Free energy of loops that turn at every step on the square lattice

Each edge of the infinite square lattice is empty (0) or carries a bond (1). A vertex has Boltzmann weight 2 with no bond; 1 with two bonds at a right angle; and is otherwise forbidden. Bound κ = lim Z^(1/N), where Z sums these weights on a rectangle of N vertices, with the outgoing edges free. The free energy per vertex is −kT ln κ.

Bounds are rounded outwards (lower ones down, upper ones up), and the gaps between them come from the printed numbers.

Let λₙ and μₙ be the growth factors of Z per row on an open strip and on a cylinder, with rows of n vertices. Building Z column by column instead uses a matrix S that is symmetric, because the weights are mirror symmetric. Rayleigh's principle for S, with half of a strip as trial vector, gives κ^(n−m) ≥ λₙ/λₘ for even m < n, and tr Sⁿ gives κⁿ ≤ μₙ for even n (Calkin–Wilf).

Each growth factor is the top eigenvalue of a transfer matrix T, in which a row stands for the n edges that lead to the next. Rows equivalent under spatial symmetry form one class. Entry (i, j) sums the weights of all rows of class j that can follow one of class i. Rows that are forbidden, or that nothing can follow, are left out.

With no vertices a row is one free edge, so λ₀ = 2.
Strip of 1, on 0, 1: T = [2 2; 2 0], so λ₁ = 1 + √5 ≈ 3.2361.
Strip of 2, on 00, 01, 11: T = [4 4 2; 2 2 0; 2 0 0] has the characteristic factor x³ − 6x² − 4x + 8, so λ₂ ≈ 6.4286.
Cylinder of 2, joined both ways round, on 00, 01, 11: T = [4 0 2; 0 2 0; 2 0 0] has the characteristic factor x² − 4x − 4, so μ₂ = 2 + 2√2 ≈ 4.8284.
Strip of 3, on 000, 001, 010, 011, 101, 111: T = [8 8 0 4 2 2; 4 2 2 2 0 0; 0 4 0 0 2 0; 2 2 0 0 0 0; 2 0 2 0 0 0; 2 0 0 0 0 0] maps (45, 19, 7, 10, 8, 7) to (582, 252, 92, 128, 104, 90), so 128/10 ≤ λ₃ ≤ 252/19. Numerically, λ₃ ≈ 13.007.
Cylinder of 3, on 000, 001, 011: T = [8 0 6; 0 4 0; 2 0 0] has the characteristic factor x² − 8x − 12, so μ₃ = 4 + 2√7 ≈ 9.2915.
Strip of 4, on 0000, 0001, 0010, 0011, 0101, 0110, 0111, 1001, 1011, 1111: T = [16 16 0 8 0 4 4 4 4 2; 8 4 4 2 2 2 2 0 0 0; 0 4 4 2 2 0 0 2 2 0; 4 2 2 2 0 0 0 0 0 0; 0 2 2 0 2 0 0 0 0 0; 4 4 0 0 0 0 0 2 0 0; 2 2 0 0 0 0 0 0 0 0; 4 0 4 0 0 2 0 0 0 0; 2 0 2 0 0 0 0 0 0 0; 2 0 0 0 0 0 0 0 0 0] maps (228, 96, 27, 47, 10, 51, 24, 42, 19, 17) to (6138, 2580, 728, 1252, 266, 1380, 648, 1122, 510, 456), so 266/10 ≤ λ₄ ≤ 1380/51. Numerically, λ₄ ≈ 26.896.
Cylinder of 4, on 0000, 0001, 0011, 0101, 0111, 1111: T = [16 0 16 0 0 2; 0 8 0 0 2 0; 4 0 2 0 0 0; 0 0 0 2 0 0; 0 2 0 0 0 0; 2 0 0 0 0 0] has the characteristic factor x² − 20x + 4, so μ₄ = 10 + 4√6 ≈ 19.798.
Cylinder of 6, on 000000, 000001, 000011, 000101, 000111, 001001, 001011, 001111, 010101, 010111, 011011, 011111, 111111: T = [64 0 96 0 0 0 0 24 0 0 12 0 2; 0 32 0 0 8 0 16 0 0 0 0 2 0; 16 0 12 0 0 4 0 2 0 0 0 0 0; 0 0 0 12 0 0 0 0 0 2 0 0 0; 0 8 0 0 2 0 0 0 0 0 0 0 0; 0 0 8 0 0 8 0 0 0 0 2 0 0; 0 8 0 0 0 0 2 0 0 0 0 0 0; 4 0 2 0 0 0 0 0 0 0 0 0 0; 0 0 0 0 0 0 0 0 2 0 0 0 0; 0 0 0 2 0 0 0 0 0 0 0 0 0; 4 0 0 0 0 2 0 0 0 0 0 0 0; 0 2 0 0 0 0 0 0 0 0 0 0 0; 2 0 0 0 0 0 0 0 0 0 0 0 0] has the characteristic factor x⁶ − 84x⁵ − 348x⁴ + 10208x³ − 1680x² − 4416x − 64, so μ₆ ≈ 86.659.

Each eigenvalue lies between a Rayleigh quotient and the largest ratio (Tv)ᵢ/vᵢ of a positive vector (Collatz–Wielandt), and what follows uses those enclosures unrounded, or the exact values. The table skips some odd n, takes the best m, and gives the least gap so far in ln κ over the estimated entropy, Δ ≈ 0.17 per vertex.
n | m | κ ≥ | κ ≤ | gap/Δ | time
1 | 0 | 1.6180 | – | – | <0.01 s
2 | 0 | 1.7928 | 2.1974 | 120% | <0.01 s
3 | 2 | 2.0232 | – | 49% | <0.01 s
4 | 2 | 2.0454 | 2.1094 | 18% | <0.01 s
5 | 4 | 2.0863 | – | 6.5% | <0.01 s
6 | 4 | 2.0909 | 2.1037 | 3.6% | <0.01 s
8 | 6 | 2.1006 | 2.1031 | 0.70% | <0.01 s
10 | 8 | 2.10252 | 2.10298 | 0.13% | <0.01 s
12 | 10 | 2.102884 | 2.102970 | 0.024% | 0.02 s
14 | 12 | 2.102952 | 2.102969 | 0.0048% | 0.1 s
16 | 14 | 2.1029651 | 2.1029682 | 0.00087% | 0.5 s

Parity matters here: μ₃^(1/3) = 2.10230 is below κ. The trial vector may also weight the states 0, 1 along each side of the strip: (1, 0) lifts √(λ₂/λ₀) from 1.7928 to 2.0581, and (1, 0) lifts √(λ₄/λ₂) from 2.04542 to 2.10201.

Altogether 0.7433483 ≤ ln κ ≤ 0.7433498. With all weights raised to the powers 1 ∓ 0.005, μ₁₆ gives κ ≤ 2.0969011 and κ ≤ 2.1090643. As ln κ is convex in that power, chords to κ ≥ 2.1029651 bound its slope, the mean log weight per vertex: 0.5775 ≤ ⟨ln w⟩ ≤ 0.5793. So the entropy has 0.1640 ≤ ln κ − ⟨ln w⟩ ≤ 0.1659.